A Delsarte–Yudin test of the axes through an eigenspace embedding of the Johnson graph J(7, 3) as a ground state of 1/(r² + 1)² on ℝP¹³

N = 35 undirected axes in ℝ¹⁴ act as classical particles. Two at an angle θ have the distance r = sin θ. The energy E sums 1/(r² + 1)² over all 595 pairs, and E₀ is its minimum. The candidate is the axes through the vertices of the Johnson graph J(7, 3), which is distance-regular with intersection array {12, 6, 2; 1, 4, 9}, projected on the eigenspace 0 of its adjacency matrix and normalized.

Bounds are rounded outwards (lower ones down, upper ones up). Unlike other decimals, differences from a bound (also as percentages) use its printed value.

A vertex has 12, 18, 4 others at graph distances 1, 2, 3. The eigenvalue equation for the inner products t_i at distance i reads 12t₁ = 0, 1 + 5t₁ + 6t₂ = 0, 4t₁ + 6t₂ + 2t₃ = 0, so they are 0, −1/6, 1/2. Their squares sum to 5/2 over all vertices, which confirms the dimension 35/(5/2) = 14. For axes these inner products are squared.

With t = cos²θ, a pair has f(t) = 1/(2 − t)². The zonal polynomials of ℝP¹³ are P₁ = (14t − 1)/13, P₂ = (96t² − 32t + 1)/65, P₃ = (528t³ − 360t² + 54t − 1)/221, P₄ = (18304t⁴ − 19712t³ + 6160t² − 560t + 7)/4199, … Decimals are calculated from unrounded values, and then rounded.
t | partners n | f | P₁ | P₂ | P₃ | P₄
0 | 12 | 1/4 | −1/13 | 1/65 | −1/221 | 7/4199
1/36 | 18 | 1296/5041 | −11/234 | 1/351 | 227/214812 | −0.0010036
1/4 | 4 | 16/49 | 5/26 | −1/65 | −7/884 | 31/8398
So E/N = ½ Σ n f = 2206723/494018. The candidate's structure factors S_k = 1 + Σ n P_k are S₁ = 0, S₂ = 229/195, S₃ = 655/702, S₄ = 1.0167, so it's a 1-design. Any configuration's S_k are sums of squares, and for h = Σ c_k P_k,
2E/N = 35c₀ − h(1) + Σ n (f − h) + Σ_(k≥1) c_k S_k.
A bound needs h ≤ f and c₁, c₂, … ≥ 0.

Interpolating f at its own 0, 1/36, 1/36, 1/4, 1/4 gives Newton coefficients 1/4, 1287/5041, 69660/357911, 0.153191, 0.1115229, and h = 0.2709598 + 0.3095716 P₁ + 0.2121464 P₂ + 0.1001265 P₃ + 0.02558374 P₄. It proves E₀/N ≥ 4.2826, and misses the candidate by (c₂S₂ + c₃S₃ + c₄S₄)/2 ≈ 0.184.

With S₁ = 0 the 34 partners have the mean t = 3/68, so Jensen's inequality suggests a tangent there. At t = 3/68, f = 4624/17689 and f′ = 0.2673018, so the tangent is h = 0.2687057 + 0.2482088 P₁. The slack f − h = (4624/2352637)(t − 3/68)²(405 − 136t)/(2 − t)² is nonnegative on [0, 1). Hence E₀/N ≥ (35c₀ − h(1))/2 ≈ (35 × 0.2687057 − 0.51691)/2, and
4.4438 ≤ E₀/N ≤ 4.4669.

These bounds differ by 0.0231, which is 17% of the 0.140 saved over random positions. Of the slack, 10.1% comes from t = 0, 2.1% from t = 1/36 and 87.8% from t = 1/4. The candidate is not a ground state: numerical descent reaches a verified E/N ≤ 4.4447, which is below the candidate's E/N by 0.0222, or 96% of the gap. So 4.4438 ≤ E₀/N ≤ 4.4447.